Closing an energy window from both sides: 7 electrons in 6 orbitals of O=CHO···H···SiH₃ with H1 1.37 Å from O2 and 1.58 Å from Si

The reacting complex O=CHO···H···SiH₃, with H1 1.37 Å from O2 and 1.58 Å from Si, in a straight line. Its heavy atoms lie in the xy plane. Bond lengths in Å: Si–H7 1.46. We keep 7 electrons in 6 localized ROHF/6-31G* orbitals of the doublet, and freeze the other 34. Filled in the mean field: 1 = σ(O2–H1–Si), 2 = σ(Si–H7), 3 = pz(O2). Half filled: 4 = p(O2) − sp(Si). Empty: 5 = σ*(Si–H7), 6 = σ*(H1–Si).

H = Σ h_pq E_pq + ½ Σ (pq|rs)(E_pq E_rs − δ_qr E_ps), where E_pq = a_p†a_q + b_p†b_q, and a and b annihilate up and down electrons. Our bounds are for this finite model, defined by these rounded integrals, with h_pq = h_qp, (pq|rs) = (qp|rs) = (rs|pq) and all others zero. Repulsion integrals under 8 were replaced by their mean field. All energies are in millihartree.
h11 = −2769, h22 = −2128, h33 = −2889, h44 = −2704, h55 = −1471, h66 = −1871, h12 = −23, h14 = −309, h15 = −39, h16 = −122, h24 = 87, h25 = −24, h26 = 64, h45 = 23, h46 = 226, h56 = 68
(11|11) = 533, (11|22) = 240, (11|33) = 377, (11|44) = 431, (11|55) = 259, (11|66) = 482, (22|22) = 588, (22|33) = 149, (22|44) = 198, (22|55) = 488, (22|66) = 283, (33|33) = 721, (33|44) = 555, (33|55) = 157, (33|66) = 300, (44|44) = 551, (44|55) = 208, (44|66) = 362, (55|55) = 458, (55|66) = 295, (66|66) = 484
(13|13) = 10, (14|14) = 127, (15|15) = 10, (16|16) = 107, (24|24) = 8, (25|25) = 112, (26|26) = 14, (34|34) = 27, (45|45) = 8, (46|46) = 58, (56|56) = 18
(11|14) = −24, (11|16) = 104, (11|24) = −21, (11|25) = 32, (11|26) = −25, (11|46) = −47, (11|56) = −12, (22|14) = −54, (22|15) = 24, (22|16) = −25, (22|24) = 28, (22|25) = −82, (22|45) = −26, (22|46) = 44, (22|56) = −31, (33|12) = −11, (33|14) = 168, (33|16) = 10, (33|24) = −28, (33|25) = 11, (33|45) = 9, (33|46) = −123, (44|14) = 119, (44|16) = 16, (44|24) = −27, (44|25) = 20, (44|26) = −10, (44|46) = −100, (44|56) = −9, (55|14) = −58, (55|15) = 12, (55|16) = −23, (55|24) = 21, (55|25) = −65, (55|45) = −16, (55|46) = 44, (55|56) = −16, (66|14) = −50, (66|16) = 97, (66|24) = −12, (66|25) = 36, (66|26) = −21, (66|46) = −20, (66|56) = −8
(12|14) = −12, (12|25) = 8, (13|34) = 15, (14|16) = −17, (14|25) = −12, (14|26) = 10, (14|46) = −63, (15|45) = −8, (15|56) = −11, (16|46) = −30, (24|25) = −14, (24|46) = 8, (25|26) = −15, (25|45) = 12, (25|56) = 10, (26|56) = 9, (34|36) = −9, (45|56) = 10

We want a narrow window on the energy E of the lowest doublet. Is the lower bound or the trial state more at fault? The variational 2-RDM (two-electron reduced density matrix) lower bound, or bootstrap, is a semidefinite program. Its unknowns are the one- and two-body moments (expectation values), and it minimizes ⟨H⟩ under conditions that the true state meets. The moments that it finds, the minimizer, need not be those of any state. They can be taken real, and averaged over spin rotations and the changes of orbitals' signs that leave H unchanged. For an open shell, averaging over rotations makes the program smaller but the bound weaker. We start with the sum rules ⟨N⟩ = 7, ⟨E_pq N⟩ = 7⟨E_pq⟩ and ⟨S²⟩ = ¾, and with ⟨O†O⟩ ≥ 0 for every O that removes two electrons (the P condition), adds two (Q) or moves one (G). At each step we try further conditions, going on to larger ones, up to a limit, if none gains much. We shortlist them by their results, and from that list keep the cheapest that gains at least nine tenths as much as the best. We then try some larger trial states, and take the smallest that would gain more than that condition did. As if full CI were out of reach, we allow at most 178 coefficients.

For orbital 1, say, α1 = a1†a1, β1 = b1†b1, α1′ = 1 − α1, n1 = E11, m1 = 2 − n1, q1 = n1 − 1, S1 is its spin, and s1 and d1 project on single and double occupation. A configuration lists the number of electrons in each orbital. The upper bound comes from a cheap configuration-interaction (CI) trial state, here CI in the configurations 222100, 202120, 022102, 122101 and 122002, at −11210.149. Its main configurations, with their weights rounded down, are 222100 97.6%, 122101 0.94%, 202120 0.70%, 022102 0.57%, 122002 0.08%. We start from the minimizer's likeliest configuration, and add others, now and later, in order of their gains in perturbation theory. Numbers are computed in floating point unless they are called proved. Proved bounds are rounded outwards. Unproved energies and gains can be off by 1 in their last digit, as we round them so that they add up. Working uses the printed numbers, an expectation value given without working uses the unrounded moments, and a 0 may be a small number rounded.

Step 1. P, Q and G give −11217.751, which leaves a gap of 7.602. We show a few of the moments, rounded, in units of 10⁻⁴. We mostly pick ones that differ a lot from the trial state's, or that a test below depends on.
moment | meaning | trial state | minimizer
d5 | σ*(Si–H7) doubly occupied | 71 | 96
m1n6 | holes in σ(O2–H1–Si) times electrons in σ*(H1–Si) | 339 | 515
m2n6 | holes in σ(Si–H7) times electrons in σ*(H1–Si) | 0 | 186
n5n6 | electrons in σ*(Si–H7) times electrons in σ*(H1–Si) | 0 | 169
S4·S5 | spin correlation of orbital 4 and σ*(Si–H7) | 0 | 43
S4·S6 | spin correlation of orbital 4 and σ*(H1–Si) | −52 | −85
E61 | an electron from σ(O2–H1–Si) to σ*(H1–Si) | 71 | 103
Against the trial state, the minimizer changes the terms of H that move no electrons by +12.91. Among the others, it saves most on moving an electron from σ(O2–H1–Si) to σ*(H1–Si) (−4.00), then a pair from σ(O2–H1–Si) to σ*(H1–Si) (−2.48), then a pair from σ(Si–H7) to σ*(Si–H7) (−2.24).

Erdahl's T1 condition is ⟨O†O + OO†⟩ ≥ 0 for any sum O of products of three annihilators. The three-body terms cancel. T2 is like T1, but for products of a creator followed by two annihilators. The negative eigenvalues of the whole T1 matrix, over spin orbitals, add up to −890 in those units, with most weight on products of the orbitals 146 (29%), 245 (15%), 126 (7%) and 246 (6%). Those of T2 add up to −4054, led by 6†46 (10%), 1†14 (7%), 4†16 (7%) and 6†16 (6%).

To find the numbered tests, we scan thousands of simple inequalities at the minimizer, and pick a few that it breaks, favouring short ones with a large estimated gain.

(1) The spin of orbital 4 can couple to σ*(Si–H7) only while that holds one electron, and S4·S5 is −¾ in a singlet and ¼ in a triplet. So S4·S5 ≤ ¼ s5.
⟨¼ s5 − S4·S5⟩ = ¼(10) − 43 = −40.5, which is impossible. The trial state gives 0.

(2) X = α4 + α6 − α1′ takes integer values, so X(X − 1) ≥ 0.
⟨½X(X − 1)⟩ = ⟨α1′ − α1′α4 − α1′α6 + α4α6⟩ = 146 − 99 − 126 + 46 = −33, which is impossible. The trial state gives 0.

Braces limit O to some orbitals. Three sets in braces give the orbitals for each of O's three factors. Doublet or quartet limits O to that spin. We can ask that a few orbitals have a positive reduced density matrix, with only the electron numbers and spins that the other orbitals can complete. Its higher moments are new unknowns, shared with any other condition on those orbitals.
A condition's cost is its number of Lagrange multipliers: one for an equation or inequality, and r(r + 1)/2 for each spin block with r rows, which makes 2034 for P, Q and G. Its least eigenvalue is that of its matrix at the current minimizer, in the moments' units, with a row for each distinct product of operators. Its gain is the rise in the bound when we add it and solve again. A density matrix has a row for each allowed state. Higher moments are chosen to make the least eigenvalue as large as possible, even where kept conditions share them.
To search for good orbitals for a type of condition, we estimate the gains of many choices, solve with up to three of the most promising, and list the best. Other candidates may just take the orbitals of a numbered test. In all we solve with 9 conditions, and list 6.
condition | cost | least eigenvalue | gain
(2) alone | 1 | – | 0.844
density matrix of {4,5} | 15 | −21 | 0.257
quartet T2 on {1,4,6} | 45 | −72 | 1.362
T2 on {1,4,6}†{4}{4,6} | 51 | −51 | 0.935
density matrix of {1,4,6} | 104 | −6.0 | 2.290
density matrices of {1,4,6} and {2,4,6} | 208 | −6.0 | 2.554
We keep the density matrices of {1,4,6} and {2,4,6}, and the gap falls to 5.048.

We can also lower the upper bound. The trial state has 6 coefficients, one for each spin-adapted configuration, and we try some with more.
trial state | coefficients | fall in energy
CI with at most one singly occupied orbital | 60 | −7.073
multireference CISD (up to two electrons moved from 222100 or 122101) | 142 | 3.143
multireference CISD (up to two electrons moved from 222100, 122101 or 202120) | 170 | 3.324
CISDT (up to three electrons moved from 222100) | 172 | 3.184
We move to multireference CISD (up to two electrons moved from 222100 or 122101), at −11213.292, and the gap falls to 1.905.

Step 2. The unit is now 10⁻⁵.
moment | meaning | trial state | minimizer
m1n5 | holes in σ(O2–H1–Si) times electrons in σ*(Si–H7) | 56 | 1553
m2n6 | holes in σ(Si–H7) times electrons in σ*(H1–Si) | 172 | 1862
n5n6 | electrons in σ*(Si–H7) times electrons in σ*(H1–Si) | 47 | 1840
S4·S5 | spin correlation of orbital 4 and σ*(Si–H7) | 4 | 110
E61² | a pair from σ(O2–H1–Si) to σ*(H1–Si) | −14789 | −15973

The negative eigenvalues of T1 add up to −4479, led by 125 (16%), 245 (14%), 146 (14%) and 126 (7%). Those of T2 add up to −18732, led by 6†25 (6%), 5†25 (5%), 4†25 (4%) and 4†16 (4%).

(3) While σ*(Si–H7) holds one electron, the other orbitals have spin 0 or 1, to make ½ in all. Then S5·S = ½(S² + S5² − (S − S5)²) is ¾ or −¼. So S5·S ≤ ¾ s5.
⟨S5·S⟩ = ⟨¾ s5 + S1·S5 + S2·S5 + S3·S5 + S4·S5 + S5·S6⟩ = ¾(66) + 72 + (−24) + (−1) + 110 + 24 = 230.5
⟨¾ s5 − S5·S⟩ = ¾(66) − 230.5 = −181, which is impossible. The trial state gives 34. Mixing in 181/215 ≈ 84% of the trial state would repair it, so alone it can close at most that much of the gap.

(4) X = α1′ + α2′ − β5 takes integer values, so X(X − 1) ≥ 0.
⟨½X(X − 1)⟩ = ⟨β5 + α1′α2′ − α1′β5 − α2′β5⟩ = 907 + 328 − 412 − 869 = −46, which is impossible. The trial state gives 26.8.

T2′ extends T2 by letting each of its two squares add its own single annihilators, on any of the same orbitals, to O.
We solve with 11 conditions, and list 7.
condition | cost | least eigenvalue | gain
(3) alone | 1 | – | 0.019
(4) for every choice of orbitals | 60 | – | 0.010
T2′ on {1,2} | 81 | −61 | 0.012
density matrix of {1,2,5} | 104 | −23 | 0.211
density matrix of {1,4,6} | 104 | 0 | 0.000
density matrices of {1,2,5}, {1,2,6} and {2,5,6} | 312 | −38 | 0.496
T2 on {1,2,4,6}†{5}{1,2,4} | 378 | −187 | 0.275
The last addition has cut the gain of the density matrix of {1,4,6} from 2.290 to 0.000. We keep the density matrices of {1,2,5}, {1,2,6} and {2,5,6}, and the gap falls to 1.409.

trial state | coefficients | fall in energy
the same CI with 002122, 202021 and 102220 added | 145 | 0.160
the same CI with 002122, 202021, 102220, 102022, 002212, 002221, 012022 and 202012 added | 150 | 0.187
multireference CISD (up to two electrons moved from 222100, 122101 or 202120) | 170 | 0.181
CISDT (up to three electrons moved from 222100) | 172 | 0.041
The condition gained more, so the trial state stays.

Step 3.
moment | meaning | trial state | minimizer
m3 | holes in pz(O2) | 10 | 260
q4 | excess electrons in orbital 4 | −35 | 145
m2n5 | holes in σ(Si–H7) times electrons in σ*(Si–H7) | 3078 | 3403
E61² | a pair from σ(O2–H1–Si) to σ*(H1–Si) | −14789 | −15683
E64m2 | an electron from orbital 4 to σ*(H1–Si), times holes in σ(Si–H7) | 136 | 369
Against the trial state, the minimizer changes the terms of H that move no electrons by +3.00. Among the others, it saves most on moving a pair from σ(O2–H1–Si) to σ*(H1–Si) (−0.96), then an electron from orbital 4 to σ*(H1–Si) (−0.69), then a pair from σ(Si–H7) to σ*(Si–H7) (−0.59).

The negative eigenvalues of T1 add up to −2240, led by 146 (18%), 245 (16%), 125 (12%) and 256 (11%). Those of T2 add up to −8504, led by 4†25 (7%), 4†16 (7%), 5†45 (6%) and 6†46 (6%).

(5) This tests the amplitude for moving an electron from orbital 4 to σ*(H1–Si) with the T1 operators u = a2b4a5, v = a2a5b6 and w = a1b2a5, writing (u,v) for ⟨u†v + vu†⟩.
(u,u) = ⟨α2β4α5 + α2′β4′α5′⟩ = ⟨α2′ − α2′β4 − α2′α5 + β4α5⟩ = 964 − 526 − 863 + 477 = 52
(v,v) = ⟨α2α5β6 + α2′α5′β6′⟩ = ⟨α2′ − α2′α5 − α2′β6 + α5β6⟩ = 964 − 863 − 135 + 114 = 80
(w,w) = ⟨α1β2α5 + α1′β2′α5′⟩ = ⟨α5 + α1′β2′ − α1′α5 − β2′α5⟩ = 908 + 82 − 92 − 838 = 60
(u,v) = ⟨b6†b4α2′ − b6†b4α5⟩ = 98 − (−15) = 113
(u,w) = ⟨a2†b4†b2a1⟩ = −39
(v,w) = ⟨−a2†b6†b2a1⟩ = 22
For O = 3u − 3v + w, (O,O) = 9(52) + 9(80) + 60 − 18(113) + 6(−39) − 6(22) = −1152, which is impossible. The trial state gives 453.

(6) This tests the amplitude for moving an electron from orbital 4 to σ*(H1–Si) with the T2 operators u = b4†a2a5, v = b6†a2a5 and w = b5†a5a6.
(u,u) = ⟨α2β4′α5 + α2′β4α5′⟩ = ⟨α5 + α2′β4 − α2′α5 − β4α5⟩ = 908 + 526 − 863 − 477 = 94
(v,v) = ⟨α2α5β6′ + α2′α5′β6⟩ = ⟨α5 − α2′α5 + α2′β6 − α5β6⟩ = 908 − 863 + 135 − 114 = 66
(w,w) = ⟨α5β5′α6 + α5′β5α6′⟩ = ⟨β5 − α5β5 + α5α6 − β5α6⟩ = 908 − 847 + 95 − 114 = 42
(u,v) = ⟨b6†b4α2′ − b6†b4α5⟩ = 98 − (−15) = 113
(u,w) = ⟨a6†b4†b5a2⟩ = 36
(v,w) = ⟨a6†b6†b5a2⟩ = −2
For O = 2u − 2v − w, (O,O) = 4(94) + 4(66) + 42 − 8(113) − 4(36) + 4(−2) = −374, which is impossible. The trial state gives 259.

We solve with 20 conditions, and list 9. From a long list like this one we also drop some at random, but never the best of all.
condition | cost | least eigenvalue | gain
(5) with any coefficients | 6 | −64 | 0.036
(6) with any coefficients | 6 | −42 | 0.020
T2 on {4,5,6}†{5}{2,6} | 99 | −48 | 0.036
quartet T2 on {1,2,4,6} | 300 | −50 | 0.126
T2 on {1,2,4,6}†{5}{1,2,4} | 378 | −53 | 0.059
density matrix of {1,2,4,6} | 846 | −4.6 | 0.529
T1 on {1,2,4,5,6} | 875 | −224 | 0.715
density matrices of {1,2,4,6} and {1,3,4,6} | 1692 | −4.6 | 0.749
T2 on {1,2,4,5,6}†{4,5}{2,4,6} | 1865 | −173 | 0.211
We keep T1 on {1,2,4,5,6}, and the gap falls to 0.694.

trial state | coefficients | fall in energy
the same CI with 002122, 202021 and 102220 added | 145 | 0.160
the same CI with 002122, 202021, 102220, 102022, 002212, 002221, 012022 and 202012 added | 150 | 0.187
multireference CISD (up to two electrons moved from 222100, 122101 or 202120) | 170 | 0.181
CISDT (up to three electrons moved from 222100) | 172 | 0.041
The condition gained more, so the trial state stays.

Step 4.
moment | meaning | trial state | minimizer
m3 | holes in pz(O2) | 10 | 96
n5n6 | electrons in σ*(Si–H7) times electrons in σ*(H1–Si) | 47 | 290
S2·S3 | spin correlation of σ(Si–H7) and pz(O2) | 0 | 15
S3·S5 | spin correlation of pz(O2) and σ*(Si–H7) | 0 | 16
E61² | a pair from σ(O2–H1–Si) to σ*(H1–Si) | −14789 | −15204

The negative eigenvalues of T1 add up to −66, led by 235 (38%), 146 (30%), 446 (19%) and 255 (2%). Those of T2 add up to −1132, led by 6†46 (10%), 4†16 (10%), 1†14 (6%) and 2†24 (6%).

(7) While pz(O2) holds one electron, the other orbitals have spin 0 or 1, to make ½ in all. Then S3·S = ½(S² + S3² − (S − S3)²) is ¾ or −¼. So S3·S ≤ ¾ s3.
⟨S3·S⟩ = ⟨¾ s3 + S1·S3 + S2·S3 + S3·S4 + S3·S5 + S3·S6⟩ = ¾(46) + 8 + 15 + 2 + 16 + 4 = 79.5
⟨¾ s3 − S3·S⟩ = ¾(46) − 79.5 = −45, which is impossible. The trial state gives 0.

Three-positivity is ⟨O†O⟩ ≥ 0 for every O with terms of degree one and three, with the three-body moments as new unknowns.
We solve with 12 conditions, and list 6.
condition | cost | least eigenvalue | gain
(7) for every choice of orbitals | 6 | – | 0.023
T2′ on {2,3,5} | 606 | −8.6 | 0.002
three-positivity on {2,3,5} | 1094 | −4.6 | 0.002
quartet T2 on {1,2,4,5,6} | 1275 | −23 | 0.083
density matrices of {1,2,4,6} and {2,4,5,6} | 1692 | −1.9 | 0.377
density matrices of {1,2,4,6} and {1,3,4,6} | 1692 | −1.7 | 0.278
We keep the density matrices of {1,2,4,6} and {2,4,5,6}, and the gap falls to 0.317.

trial state | coefficients | fall in energy
the same CI with 002122, 202021 and 102220 added | 145 | 0.160
the same CI with 002122, 202021, 102220, 102022, 002212, 002221, 012022 and 202012 added | 150 | 0.187
multireference CISD (up to two electrons moved from 222100, 122101 or 202120) | 170 | 0.181
CISDT (up to three electrons moved from 222100) | 172 | 0.041
The condition gained more, so the trial state stays.

We stop here, at our limit of four steps.

These four additions cost 3087. Leaving out each addition in turn would lose 0.000, 0.000, 0.069 and 0.377. So the density matrices of {1,2,5}, {1,2,6} and {2,5,6}, for one, could now be dropped. For comparison, with the last trial state, P, Q and G would leave 0.885 with all of T1 at a cost of 2695, or 0.226 with all of T2′ at a cost of 30201.

For the member of the multiplet with Sz = S, which S₊ annihilates, instead of the average over rotations, P, Q and G alone would cost 5772 and leave an energy gap of 0.745.

For the conditions that we kept, the Lagrange multipliers write H as a constant plus terms with nonnegative expectation values (a sum-of-squares certificate, too long to print). Rounding them and the trial state, checking in exact arithmetic and rounding the result outwards proves −11213.610 ≤ E ≤ −11213.292.
Evaluating the certificate in the trial state shows where the remaining gap is, rounded so as to add up: 0.015 in P, 0.028 in Q, 0.090 in G, 0.001 in the density matrices of {1,4,6} and {2,4,6}, 0.012 in the density matrices of {1,2,5}, {1,2,6} and {2,5,6}, 0.043 in T1 on {1,2,4,5,6} and 0.128 in the density matrices of {1,2,4,6} and {2,4,5,6}. Full CI, which is affordable here, gives −11213.481, so 0.189 of the gap is the trial state's own error.